25 particles with the Yukawa repulsion exp(−2r)/r in a periodic 2D cell

25 identical classical particles lie in a periodic cell of area 25, which is a 1 : 3 rectangle. They and their images interact by v(r) = exp(−2r)/r. Enclose e₀, the least value of the energy per particle e.

Bounds, including those on the frustration, are rounded outwards (lower ones down, upper ones up). Gaps come from the printed bounds.

The edges are 2.887, 8.66, and the wave exp(2πik·x) with indices (n₁ n₂) has k² = q/75, where q = 9n₁² + n₂². Take Ewald's split v = s + w with s = ∫ exp(−τr²) exp(−1/τ) dτ/√(πτ) over τ > π, and let a hat denote the Fourier transform. Then e = b + ½ Σ s(r) + ½ Σ m ŵ(k). The first sum is over a particle's partners and images, averaged over particles, and the second over k ≠ 0, with m = |Σ exp(2πik·x)|²/625. The constant is b = [ŵ(0) − w(0)]/2 = 0.3650503729. Both sums are nonnegative, so e₀ ≥ 0.3650.

A Bravais lattice fits if its reciprocal basis has integer indices with determinant ±25. The best found are:
basis | q | first three r (partners) | ½ Σ s | ½ Σ m ŵ | e, at most
(3 2) (2 −7) | 85, 85 | 1.065 (4), 1.095 (2), 1.826 (2) | 0.015263691 | 0.013351435 | 0.393665499
(1 8) (3 −1) | 73, 82 | 0.987 (2), 1.046 (2), 1.249 (2) | 0.01808 | 0.01564 | 0.39878
(2 −5) (3 5) | 61, 106 | 0.902 (2), 1.189 (2), 1.206 (2) | 0.02405 | 0.02036 | 0.4095
(1 7) (3 −4) | 58, 97 | 0.879 (2), 1.137 (2), 1.428 (2) | 0.0278 | 0.0233 | 0.4162
None of 304 numerical descents beats the first.

Following Delsarte and Yudin, move a function g(x) = Σ g_k cos(2πk·x)/25 from the first sum to the second. Both stay nonnegative if g lies below s summed over images and g_k ≥ −ŵ(k), and the bound rises by [g₀ − g(0)]/2. Linear programs find g, and Taylor bounds on boxes prove the inequality. Gaps are relative to the 0.0286 between b and the upper bound. Unused waves have g_k = 0, so their ½ Σ m ŵ is dropped, which is listed for the best trial on the same scale. The relaxed (dual) optimum can give an unused wave an impossible m ≤ −0.002, and the first with k² < 5.5 is named.
q up to | waves | lower bound | gap | dropped | violated | seconds
25 | 28 | 0.3716 | 77% | 47% | m(1 5) = −0.49 | 0.2
49 | 54 | 0.3782 | 54% | 47% | m(2 4) = −0.29 | 0.2
82 | 84 | 0.3799 | 48% | 47% | m(2 9) = −0.0066 | 0.3
162 | 176 | 0.393529 | 0.48% | under 0.1% | m(0 13) = −0.23 | 0.8 (second of two passes)
250 | 268 | 0.39366319 | 0.0081% | under 0.1% | – | 0.8 (second of two passes)
373 | 402 | 0.393665448 | 0.00018% | under 0.1% | – | 0.5 (second of two passes)
So 0.393665448 ≤ e₀ ≤ 0.393665499. The smallest gaps also reflect the solver's tolerance, which tightens from row to row.

Some waves of the best certificate, with m averaged over those related by symmetry (uncertified; 0 means zero within the solvers' tolerance):
indices | number | q | k | ŵ | ŵ + g_k | m, relaxed | m, trial
(0 1) | 2 | 1 | 0.115 | 1.17 | 1.21 | 0 | 0
(0 2) | 2 | 4 | 0.231 | 0.825 | 0.858 | 0 | 0
(0 3) | 2 | 9 | 0.346 | 0.507 | 0.527 | 0 | 0
(1 7) | 4 | 58 | 0.879 | 0.0204 | 0.00703 | 0 | 0
(2 5) | 4 | 61 | 0.902 | 0.0173 | 0.00409 | 0 | 0
(0 8) | 2 | 64 | 0.924 | 0.0147 | 0.0025 | 0 | 0
(2 6) | 4 | 72 | 0.980 | 0.00953 | 0.00026 | 0 | 0
(1 8) | 4 | 73 | 0.987 | 0.00903 | 1.5×10⁻⁶ | 0 | 0
(0 9) | 2 | 81 | 1.039 | 0.00593 | 4.9×10⁻⁷ | 0 | 0
(3 0) | 2 | 81 | 1.039 | 0.00593 | 9.0×10⁻⁷ | 0 | 0
(3 1) | 4 | 82 | 1.046 | 0.00563 | 2.2×10⁻⁷ | 0 | 0
(2 7) | 4 | 85 | 1.065 | 0.00481 | 0 | 0.50 | 0.50
(3 2) | 4 | 85 | 1.065 | 0.00481 | 0 | 0.50 | 0.50
(1 9) | 4 | 90 | 1.095 | 0.00372 | 0 | 0.50 | 0.50
(3 3) | 4 | 90 | 1.095 | 0.00372 | 1.3×10⁻⁶ | 0 | 0
(3 4) | 4 | 97 | 1.137 | 0.00260 | 7.1×10⁻⁷ | 0 | 0
(0 10) | 2 | 100 | 1.155 | 0.00224 | 0.00088 | 0 | 0
(2 8) | 4 | 100 | 1.155 | 0.00224 | 2.9×10⁻⁷ | 0 | 0
(3 5) | 4 | 106 | 1.189 | 0.00165 | 8.9×10⁻⁷ | 0 | 0
(1 10) | 4 | 109 | 1.206 | 0.00142 | 0.00076 | 0 | 0

The infinite triangular crystal has e = 0.393542849. This cell provably frustrates it, by between 0.000122 and 0.000123 per particle.